Stability against breakup of charges (−1, +2, +1, −1, −1) of masses (2, 1.5, 1.5, 1.5, 1) in a plane

Five point charges move in a continuous plane, with H = Σ pᵢ²/2mᵢ + Σᵢ<ⱼ qᵢqⱼ/rᵢⱼ and ħ = 1. Particles 1 to 5 have charges −1, +2, +1, −1, −1 and masses 2, 1.5, 1.5, 1.5, 1. E is the bottom of the spectrum, at zero total momentum. Labels such as 12 name groups of particles. Is there a bound state, and by how much?

All bounds are rounded outwards (lower ones down, upper ones up), with T and the required −V rounded up. Percentages come from the printed numbers and, except the first trial function's, are rounded down.

By the HVZ theorem the continuum starts at the lowest breakup into two fragments. A trial energy proves binding only against lower bounds on those. A fragment with no attraction counts as 0, and a pair with attraction −g/r and ν = 1/mᵢ + 1/mⱼ has −2g²/ν. Triples are bounded below by a verified local energy (Barta) or by their pairs, and quadruples by a splitting into triples. Upper bounds come from Gaussians or from their own breakups. Rounded outwards:
12: g = 2, ν = 7/6, energy [−6.8572, −6.8571]
13: g = 1, ν = 7/6, energy [−1.7143, −1.7142]
24: g = 2, ν = 4/3, energy −6
25: g = 2, ν = 5/3, energy −4.8
34: g = 1, ν = 4/3, energy −1.5
35: g = 1, ν = 5/3, energy −1.2
123: [−6.8692, −6.8571], not shown to be below its pair 12
124: [−9.8124, −9.7582], at least 42% below its pair 12
125: [−8.9450, −8.9071], at least 29% below its pair 12
134: [−1.8387, −1.8237], at least 6.3% below its pair 13
135: [−1.7476, −1.7376], at least 1.3% below its pair 13
234: [−6.0107, −6.0000], not shown to be below its pair 24
235: [−4.8073, −4.8000], not shown to be below its pair 25
245: [−8.1890, −8.1525], at least 35% below its pair 24
345: [−1.5616, −1.5511], at least 3.4% below its pair 34
1234: [−10.5140, −9.8178]
1235: [−9.5471, −8.9707]
1245: [−10.5082, −9.9097]
1345: [−2.2157, −1.8237]
2345: [−8.7652, −8.2182]

The breakups are:
fragments | their charges | energy
124 + 35 | 0, 0 | [−11.0124, −10.9582]
125 + 34 | 0, 0 | [−10.4450, −10.4071]
1245 + 3 | −1, +1 | [−10.5082, −9.9097]
245 + 13 | 0, 0 | [−9.9033, −9.8667]
1234 + 5 | +1, −1 | [−10.5140, −9.8178]
1235 + 4 | +1, −1 | [−9.5471, −8.9707]
345 + 12 | −1, +1 | [−8.4188, −8.4082]
2345 + 1 | +1, −1 | [−8.7652, −8.2182]
135 + 24 | −1, +1 | [−7.7476, −7.7376]
123 + 45 | +2, −2 | [−6.8692, −6.8571]
134 + 25 | −1, +1 | [−6.6387, −6.6237]
234 + 15 | +2, −2 | [−6.0107, −6.0000]
235 + 14 | +2, −2 | [−4.8073, −4.8000]
1345 + 2 | −2, +2 | [−2.2157, −1.8237]
145 + 23 | −3, +3 | 0
The lowest is 124 + 35.

A first trial function is exp(−Σ aᵢⱼrᵢⱼ²), with a₁₂ = 3.8, a₁₃ = 0.0078, a₂₄ = 1.9, a₂₅ = 0.015, a₃₄ = 0.0060, a₃₅ = 0.56 and the rest zero. Its kinetic energy is Σaν ≈ (3.8 × 7/6 + 0.0078 × 7/6 + 1.9 × 4/3 + 0.015 × 5/3 + 0.0060 × 4/3 + 0.56 × 5/3) ≈ 7.94. Each ⟨1/r⟩ is √(2π/Ω), where Ω is the pair's resistance in a network of conductances aᵢⱼ: Ω₁₂ = 0.2628, Ω₁₃ = 35.36, Ω₁₄ = 0.7873, Ω₁₅ = 35.29, Ω₂₃ = 35.24, Ω₂₄ = 0.5250, Ω₂₅ = 35.17, Ω₃₄ = 35.55, Ω₃₅ = 1.763, Ω₄₅ = 35.48. The potential energy is −2 × 4.890 − 0.4215 + 2.825 + 0.4220 + 2 × 0.4223 − 2 × 3.459 − 2 × 0.4227 − 0.4204 − 1.888 + 0.4208 ≈ −15.76. The total, about −7.82, is 29% short of −11.0124.

Sums of such Gaussians, with every aᵢⱼ locally optimized as a random search adds terms, under a growing cap on their widths, give in ball arithmetic the upper bounds U. Margins are relative, and rounded down.
Gaussians | U | margin below −11.0124 | below −10.9582 (no proof) | seconds
1 | −8.00 | −27.4% | −27.0% | 0.06
4 | −10.22 | −7.20% | −6.74% | 0.3
12 | −10.81 | −1.84% | −1.36% | 0.8
35 | −11.3280 | 2.86% | 3.37% | 1.6
100 | −11.4827 | 4.27% | 4.78% | 4.6
300 | −11.5168 | 4.58% | 5.09% | 27

U first passes −11.0124 with 35 Gaussians. The system is bound, by at least 0.504. A separate splitting of H into triples gives E ≥ −14.383, so the binding energy is at most 3.43.

In the last trial state (⟨1/r⟩ is rounded so as to raise the energy, and ⟨r⟩ is uncertified):
pairs | qᵢqⱼ | ⟨1/r⟩ | ⟨r⟩ | ⟨r⟩ of the pair alone
12 | −2 | 5.7245 | 0.375 | 0.292
13 | −1 | 2.2551 | 0.815 | 0.583
14 | +1 | 2.7670 | 0.594 | –
15 | +1 | 2.0905 | 0.808 | –
23 | +2 | 1.7584 | 0.854 | –
24 | −2 | 4.5469 | 0.477 | 0.333
25 | −2 | 2.9746 | 0.728 | 0.417
34 | −1 | 2.2994 | 0.811 | 0.667
35 | −1 | 2.2562 | 0.821 | 0.833
45 | +1 | 1.8956 | 0.868 | –
Its potential energy is thus V ≤ −23.032, and its kinetic energy is found to be T ≤ 4.6523/m₁ + 7.1764/m₂ + 1.2675/m₃ + 3.0908/m₄ + 1.5010/m₅. For other masses the same state, best dilated, gives E ≤ −V²/(4T). That proves binding if it's below each breakup whose fragments don't have opposite charges, since a 1/r tail binds any that do. For a fragment of three or more, lighter particles keep the lower bound, and ones f times as heavy at worst multiply it by f. For example:
change | T | E ≤ | those breakups ≥ | verdict
m₁ × 0.8 | 12.099 | −10.961 | −11.013 (124 + 35) | undecided
m₁ × 1.25 | 11.052 | −11.999 | −13.466 (124 + 35) | undecided
m₂ × 0.8 | 12.714 | −10.430 | −11.013 (124 + 35) | undecided
m₂ × 1.25 | 10.561 | −12.557 | −13.466 (124 + 35) | undecided
m₃ × 0.8 | 11.729 | −11.306 | −10.904 (124 + 35) | bound
m₃ × 1.25 | 11.348 | −11.686 | −11.117 (124 + 35) | bound
m₄ × 0.8 | 12.033 | −11.021 | −11.013 (124 + 35) | bound
m₄ × 1.25 | 11.105 | −11.942 | −13.466 (124 + 35) | undecided
m₅ × 0.8 | 11.893 | −11.150 | −10.856 (124 + 35) | bound
m₅ × 1.25 | 11.217 | −11.822 | −12.682 (125 + 34) | undecided
At the original masses it's enough that −V ≥ 22.524 > √(4 × 11.517 × 11.0124). The repulsions add up to at most 10.27 and can only raise thresholds, so they could all be 4.9% stronger.